Band minimum with Rashba spin–orbit coupling and a Zeeman term, in a square lattice with plane group p4

A spin-½ particle in the infinite plane has H = p² + 0.5 p₁σy − 0.5 p₂σx + 0.1 σz + V, where p₁ and p₂ are the components of −i∇ along ∇x and across it (on the side of ∇y), and

V = 0.4 C₁ − 0.5 C₂ + 0.3 C₃ − 0.3 C₄
C₁ = cos x + cos y
C₂ = cos x cos y
C₃ = cos 2x + cos 2y
C₄ = cos(2x + y) + cos(x − 2y)

Lengths are in units of a/2π and energies of (2πħ/a)²/2m, for a square of side a. Reciprocal vectors G = (h, j) have integer entries, and |G|² = h² + j². Bound its least energy E₁ over all Bloch vectors.

Bounds are rounded outwards (lower ones down, upper ones up), and squared distances are rounded up. Percentages come from the printed numbers.

Term by term V ≥ −(0.4×2 + 0.5×1 + 0.3×2 + 0.3×2) = −2.5, and subdividing the cell proves V ≥ v = −1.13. First bound E₀, the least energy of p² + V, whose eigenfunction is positive and so fully symmetric.

function | t = p² | mean square
f₁ = 1 | 0 | 1
f₂ = cos x + cos y | 1 | 1
f₃ = cos x cos y | 2 | 1/4
f₄ = cos 2x + cos 2y | 4 | 1
f₅ = cos(2x + y) + cos(x − 2y) | 5 | 1
f₆ = cos(2x − y) + cos(x + 2y) | 5 | 1
f₇ = cos 2x cos 2y | 8 | 1/4
f₈ = cos 3x + cos 3y | 9 | 1
f₉ = cos(3x + y) + cos(x − 3y) | 10 | 1

C₁f₁ = f₂
C₂f₁ = f₃
C₃f₁ = f₄
C₄f₁ = f₅
Vf₁ = 0.4 f₂ − 0.5 f₃ + 0.3 f₄ − 0.3 f₅
C₁f₂ = f₁ + 2 f₃ + (1/2) f₄
C₂f₂ = (1/2) f₂ + (1/4) f₅ + (1/4) f₆
C₃f₂ = (1/2) f₂ + (1/2) f₅ + (1/2) f₆ + (1/2) f₈
C₄f₂ = f₃ + (1/2) f₄ + f₇ + (1/2) f₉
Vf₂ = 0.4 f₁ − 0.1 f₂ + 0.5 f₃ + 0.05 f₄ + 0.025 f₅ + 0.025 f₆ − 0.3 f₇ + 0.15 f₈ − 0.15 f₉

Orthogonal to f₁ and f₂, p² + V ≥ t + v ≥ 2 − 1.13 = 0.87. So E = −0.286 is a lower bound if the Schur complement of p² + V − E on f₁ and f₂ is nonnegative. Each other function lowers that by at most the product of its couplings over t + v − E, which leaves [[a, b], [b, c]], with
a = 0.286 − 0.0625/1.156 − 0.09/3.156 − 0.09/4.156 ≥ 0.1817
c = 1.186 − 0.0625/1.156 − 0.0025/3.156 − 0.00125/4.156 − 0.0225/7.156 − 0.0225/8.156 − 0.0225/9.156 ≥ 1.1224
|b| = |0.4 + 0.0625/1.156 − 0.015/3.156 + 0.0075/4.156| ≤ 0.4512
As a > 0 and ac ≥ b², E₀ ≥ −0.286. From above, f₁ + u f₂ has energy (0.8 u + 0.9 u²)/(1 + u²), and u = −0.38 gives E₀ ≤ −0.152. More functions give −0.2226 ≤ E₀ ≤ −0.2225.

Without V the least energy is min [p² − √(0.25 p² + 0.01)] = −0.1025, so E₁ ≥ −1.233. Multiplying the minimizing spinor plane wave by that eigenfunction gives E₁ ≤ E₀ − 0.1025 ≤ −0.325. Completing squares, H = (p₁ + 0.25σy)² + (p₂ − 0.25σx)² − 0.125 + 0.1σz + V. A gauge field, even a matrix one, can't bring the kinetic energy below that of the spinor's modulus, so this diamagnetic inequality gives E₁ ≥ E₀ − 0.125 − 0.1 ≥ −0.448. Or give a share s of p² to the spin terms and the rest to V, and add the two parts' least energies. These rows include the best of s = 0.1, 0.2, …, 0.9:

s | spin part ≥ | lattice part ≥ | E₁ ≥
0.2 | −0.321 | −0.266 | −0.587
0.4 | −0.173 | −0.325 | −0.498
0.6 | −0.129 | −0.407 | −0.536

V's symmetries, with the spin turned to match, leave 1/4 of the zone, a triangle with corners Γ = (0, 0), M = (1/2, 1/2) and M′ = (1/2, −1/2). Keep 138 spinor waves, and use H ≥ p² − 0.5 |p| − 1.23 on the rest, with |p| ≥ |G| − max |k|, in a Schur complement at energy 0.5, to get a lower matrix. Cut the domain into cells, and let μ be the lower matrix's least eigenvalue at k, which is at most the lowest band there. For any point c, μ − |k − c|² is concave in k, so its least value at the corners bounds the whole cell. With rounded entries, eight triangles give E₁ ≥ −0.389:

corners | μ there | c | squared distance to c | least difference
Γ, (1/4, 0), (1/4, −1/4) | −0.362, −0.358, −0.349 | (0.12, −0.11) | 0.027, 0.029, 0.037 | −0.389
Γ, (1/4, 1/4), (1/4, 0) | −0.362, −0.349, −0.358 | (0.12, 0.11) | 0.027, 0.037, 0.029 | −0.389
(1/4, −1/4), (1/2, −1/4), M′ | −0.349, −0.328, −0.306 | (0.33, −0.33) | 0.013, 0.036, 0.058 | −0.364
(1/4, −1/4), (1/2, 0), (1/2, −1/4) | −0.349, −0.339, −0.328 | (0.37, −0.13) | 0.029, 0.034, 0.032 | −0.378
(1/4, 0), (1/4, 1/4), (1/2, 0) | −0.358, −0.349, −0.339 | (0.34, 0.11) | 0.021, 0.028, 0.038 | −0.379
(1/4, 0), (1/2, 0), (1/4, −1/4) | −0.358, −0.339, −0.349 | (0.34, −0.11) | 0.021, 0.038, 0.028 | −0.379
(1/4, 1/4), (1/2, 1/4), (1/2, 0) | −0.349, −0.328, −0.339 | (0.37, 0.13) | 0.029, 0.032, 0.034 | −0.378
(1/4, 1/4), M, (1/2, 1/4) | −0.349, −0.306, −0.328 | (0.33, 0.33) | 0.013, 0.058, 0.036 | −0.364

Ritz's value at Γ gives E₁ ≤ −0.361977. The slack is the distance to the best upper bound, as a share of E₀ − E₁ ≈ 0.139. Now bisect the worst cell repeatedly, each half keeping its parent's bound if that is better. Here the corner values and distances aren't rounded.

method | E₁ ≥ | slack | time
diamagnetic | −0.448 | 62% | –
sharing, s = 0.4 | −0.498 | 98% | –
one triangle | −0.559 | 142% | 19 ms
eight triangles | −0.387 | 18% | 0.2 s
30 triangles | −0.3651 | 2.2% | 0.8 s
120 triangles | −0.36216 | 0.13% | 3.2 s
500 triangles | −0.361994 | 0.012% | 11 s

So −0.361994 ≤ E₁ ≤ −0.361977. The spin terms gain between 1.35 and 1.37 times what they do without V. At other couplings:

spin–orbit terms times | E₀ − E₁ | without V | a near-best k
0.5 | [0.108, 0.109] | 0.100 | (0, 0)
1 | [0.139, 0.140] | 0.103 | (0, 0)
1.5 | [0.231, 0.232] | 0.158 | (0.31, −0.31)